Density-matrix bounds for MgF⁻ as its bond stretches, (8e, 7o)

The bond length is set to r = 1.5, 1.82, 2.2, 2.6, 3.1, 3.6 and 4.5 Å. At each point H is the Coulomb Hamiltonian of 8 electrons in the 7 natural orbitals of a ¹A₁ CASSCF/def2-SVP solution, with 7 inner orbitals (5 a₁, 1 b₁, 1 b₂) kept full. This finite model is defined by its integrals in double precision, and its lower bounds say nothing about the continuum.

Orbitals at 1.82 Å (C2v labels; outer means beyond the valence shells):
1 (a₁): F 2sσ
2 (a₁): F 2pσ
3 (b₁), 4 (b₂): F 2pπ
5 (b₁), 6 (b₂): outer F pπ
7 (a₁): outer F pσ

E(r) is H's lowest singlet eigenvalue, in millihartree (mEh) from −298.956 hartree. The correlation energy will mean its depth below the restricted Hartree–Fock solution of H that is reached from Φ, the closed-shell determinant of these orbitals with most weight in that state. How do the lower bounds hold up along this path, and do MP2 or coupled cluster fall below them?

Energy bounds are rounded outwards (lower ones down, upper ones up), and MP2, CCSD and CCSD(T) energies towards E. The bounds' gaps, and the percentages that follow, come from the printed numbers.

⟨H⟩ is linear in the one- and two-electron density matrices (the moments), so its minimum under conditions that every state obeys is a lower bound, here certified in interval arithmetic. The minimizing moments are called the optimum. With annihilators a, occupations n = a†a and their total N, ⟨B†B⟩ ≥ 0 for any linear combination B of monomials aa (D), a†a† (Q) or a†a (G). For aaa (T1) or a†aa (T2), the three-electron terms cancel in ⟨B†B + BB†⟩ ≥ 0. The moments are spin-invariant, and obey the sum rules ⟨X(N − 8)⟩ = ⟨XS_z⟩ = 0 for X = 1 or a†a.

Full CI gives the trial state Ψ (¹A₁), which is numerically exact, so the gaps below are the lower bounds' own slack.
r | natural occupations | weight of Φ | correlation energy | E ≤
1.5 Å | 2.00 1.98 1.98 1.98 0.02 0.02 0.02 | 0.97 | 92.5 | −41.130
1.82 Å | 2.00 1.98 1.98 1.98 0.02 0.02 0.02 | 0.97 | 97.5 | −97.754
2.2 Å | 2.00 1.98 1.98 1.98 0.02 0.02 0.02 | 0.97 | 100 | −75.146
2.6 Å | 2.00 1.98 1.98 1.98 0.02 0.02 0.02 | 0.97 | 99.1 | −39.004
3.1 Å | 2.00 1.98 1.98 1.98 0.02 0.02 0.02 | 0.97 | 96.3 | −5.055
3.6 Å | 2.00 1.98 1.98 1.98 0.02 0.02 0.02 | 0.97 | 93.4 | 16.412
4.5 Å | 2.00 1.99 1.99 1.98 0.02 0.01 0.01 | 0.98 | 88.7 | 39.691

Lower bounds, with each gap as a share of the correlation energy:
r | DQ | DQG | DQG+T1 | DQG+T1+T2
1.5 Å | −499 (495%) | −42.657 (1.7%) | −42.380 (1.4%) | −41.302 (0.19%)
1.82 Å | −584 (499%) | −99.626 (1.9%) | −99.280 (1.6%) | −97.953 (0.20%)
2.2 Å | −575 (500%) | −77.121 (2.0%) | −76.786 (1.6%) | −75.362 (0.22%)
2.6 Å | −531 (496%) | −40.945 (2.0%) | −40.623 (1.6%) | −39.213 (0.21%)
3.1 Å | −479 (492%) | −6.915 (1.9%) | −6.583 (1.6%) | −5.245 (0.20%)
3.6 Å | −442 (491%) | 14.671 (1.9%) | 14.993 (1.5%) | 16.240 (0.18%)
4.5 Å | −395 (490%) | 38.245 (1.6%) | 38.500 (1.3%) | 39.546 (0.16%)
mean seconds | 0.03 | 0.06 | 0.1 | 0.6

Next is the DQG optimum, uncertified. An eigenvalue is the least value of a condition's mean square over B with coefficients of norm 1 (– if above −10⁻⁵).
r | DQG gap | largest difference from Ψ's occupations | T1 eigenvalue | T2 eigenvalue | gap closed by T1
1.5 Å | 1.527 | 0.0008 | −0.00036 | −0.00049 | 18%
1.82 Å | 1.872 | 0.0009 | −0.00034 | −0.00048 | 18%
2.2 Å | 1.975 | 0.0010 | −0.00034 | −0.00053 | 17%
2.6 Å | 1.941 | 0.0014 | −0.00036 | −0.00051 | 17%
3.1 Å | 1.860 | 0.0016 | −0.00039 | −0.00058 | 18%
3.6 Å | 1.741 | 0.0015 | −0.00036 | −0.00053 | 18%
4.5 Å | 1.446 | 0.0010 | −0.00030 | −0.00040 | 18%

At 1.82 Å, Ψ has the leading weights |2222000⟩ 0.972, |2211110⟩ 0.0059, |2112101⟩ 0.0053 (digits are occupations of that point's natural orbitals, in order). The DQG optimum violates T2, for example on orbitals 1 [F 2sσ] and 5 [outer F pπ]. For B = a†₁↓a₅↑a₁↑ (braces are anticommutators), {B†, B} = n₁↑(1−n₁↓)n₅↑ + (1−n₁↑)n₁↓(1−n₅↑) = n₁↓ − n₁↑n₁↓ + n₁↑n₅↑ − n₁↓n₅↑ has the mean 0.00003 in Ψ, but −0.00007 in that optimum. Alone, this inequality gives E ≥ −99.595, closing 1.7% of the gap.

That optimum also violates T1, for example on orbitals 1 [F 2sσ], 3 [F 2pπ] and 5 [outer F pπ]. Take B₁ = a₃↑a₁↓a₁↑ and B₂ = a₅↓a₅↑a₃↑.
rounded mean of | Ψ | DQG
{B₁†, B₁} = n₁↑n₁↓n₃↑ + (1−n₁↑)(1−n₁↓)(1−n₃↑) = 1 − n₁↑ − n₁↓ − n₃↑ + n₁↑n₁↓ + n₁↑n₃↑ + n₁↓n₃↑ | 0.99014 | 0.98995
{B₂†, B₂} = n₃↑n₅↑n₅↓ + (1−n₃↑)(1−n₅↑)(1−n₅↓) | 0.00029 | 0.00004
{B₁†, B₂} = [n₃↑ + (1−n₃↑)]a†₁↑a†₁↓a₅↓a₅↑ = a†₁↑a†₁↓a₅↓a₅↑ | −0.00871 | −0.01150
In the last column the cross term's size exceeds the Cauchy–Schwarz limit √(0.98995×0.00004) = 0.00629. For B = B₁ + 56B₂, ⟨B†B + BB†⟩ = 0.98995 + 3136×0.00004 − 112×0.01150 = −0.17261, against 0.92406 in Ψ. Alone, this 2×2 block gains next to nothing.

At 2.2 Å, where the DQG gap is largest in mEh, Ψ has the leading weights |2222000⟩ 0.971, |2121110⟩ 0.0058, |2211101⟩ 0.0058. The DQG optimum violates T1, for example on orbitals 1 [F 2sσ], 2 [F 2pπ] and 6 [outer F pπ]. Take B₁ = a₂↑a₁↓a₁↑ and B₂ = a₆↓a₆↑a₂↑.
rounded mean of | Ψ | DQG
{B₁†, B₁} = n₁↑n₁↓n₂↑ + (1−n₁↑)(1−n₁↓)(1−n₂↑) = 1 − n₁↑ − n₁↓ − n₂↑ + n₁↑n₁↓ + n₁↑n₂↑ + n₁↓n₂↑ | 0.99013 | 0.98994
{B₂†, B₂} = n₂↑n₆↑n₆↓ + (1−n₂↑)(1−n₆↑)(1−n₆↓) | 0.00029 | 0.00005
{B₁†, B₂} = [n₂↑ + (1−n₂↑)]a†₁↑a†₁↓a₆↓a₆↑ = a†₁↑a†₁↓a₆↓a₆↑ | −0.00852 | −0.01146
In the last column the cross term's size exceeds the Cauchy–Schwarz limit √(0.98994×0.00005) = 0.00704. For B = B₁ + 58B₂, ⟨B†B + BB†⟩ = 0.98994 + 3364×0.00005 − 116×0.01146 = −0.17122, against 0.97737 in Ψ. Alone, this 2×2 block gains next to nothing.

At 4.5 Å, Ψ has the leading weights |2222000⟩ 0.977, |2121110⟩ 0.0048, |2211101⟩ 0.0048. The DQG optimum violates T2, for example on orbitals 2, 3 [F 2pπ], 5 [outer F pσ] and 6, 7 [outer F pπ]. Take B₁ = a†₅↓a₆↑a₂↑ and B₂ = a†₅↓a₇↑a₃↑.
rounded mean of | Ψ | DQG
{B₁†, B₁} = n₂↑(1−n₅↓)n₆↑ + (1−n₂↑)n₅↓(1−n₆↑) = n₅↓ − n₂↑n₅↓ + n₂↑n₆↑ − n₅↓n₆↑ | 0.00026 | −0.00004
{B₂†, B₂} = n₃↑(1−n₅↓)n₇↑ + (1−n₃↑)n₅↓(1−n₇↑) | 0.00026 | −0.00004
{B₁†, B₂} = [(1−n₅↓) + n₅↓]a†₂↑a†₆↑a₇↑a₃↑ = a†₂↑a†₆↑a₇↑a₃↑ | 0.00010 | 0.00012
The last column's −0.00004 for B₁ is already impossible, and the cross term makes it worse. For B = B₁ − B₂, ⟨B†B + BB†⟩ = −0.00004 − 0.00004 − 2×0.00012 = −0.00032, against 0.00032 in Ψ. Alone, this 2×2 block, the better of two tried, gives E ≥ 38.257, closing 0.8% of the gap.

MP2, CCSD (iterated from the CISD amplitudes) and CCSD(T) are floating-point values for the same H, on the restricted Hartree–Fock solution that Φ relaxes to. A value below a lower bound is marked with the first rung that shows it. A ? means that the printed bounds do not decide. Unmarked values lie above E.
r | HOMO–LUMO gap (hartree) | MP2 | CCSD | CCSD(T)
1.5 Å | 1.74 | −40.78 | −40.51 | −40.85
1.82 Å | 1.69 | −97.852 ? | −97.03 | −97.42
2.2 Å | 1.60 | −75.54 < DQG+T1+T2 | −74.35 | −74.79
2.6 Å | 1.54 | −39.28 < DQG+T1+T2 | −38.25 | −38.65
3.1 Å | 1.52 | −4.83 | −4.41 | −4.73
3.6 Å | 1.55 | 17.07 | 16.96 | 16.71
4.5 Å | 1.74 | 41.00 | 40.12 | 39.95
MP2 is below this H's exact energy at 2.2 Å and 2.6 Å, at 2.2 Å by at least −75.362 − (−75.54) = 0.178 mEh (0.18% of the correlation energy).

One point's lower bound and another's upper bound enclose E(4.5 Å) − E(1.82 Å), which the trial energies put at 137.445.
conditions | at least | at most | width over that
DQG | 38.245 − (−97.754) = 135.999 | 39.691 − (−99.626) = 139.317 | 2.4%
DQG+T1 | 38.500 − (−97.754) = 136.254 | 39.691 − (−99.280) = 138.971 | 2.0%
DQG+T1+T2 | 39.546 − (−97.754) = 137.3 | 39.691 − (−97.953) = 137.644 | 0.25%
DQG proves that 1.82 Å is the lowest of these points in this orbital space, whereas DQ cannot rule out 1.5 Å, 2.2 Å, 2.6 Å, 3.1 Å, 3.6 Å or 4.5 Å.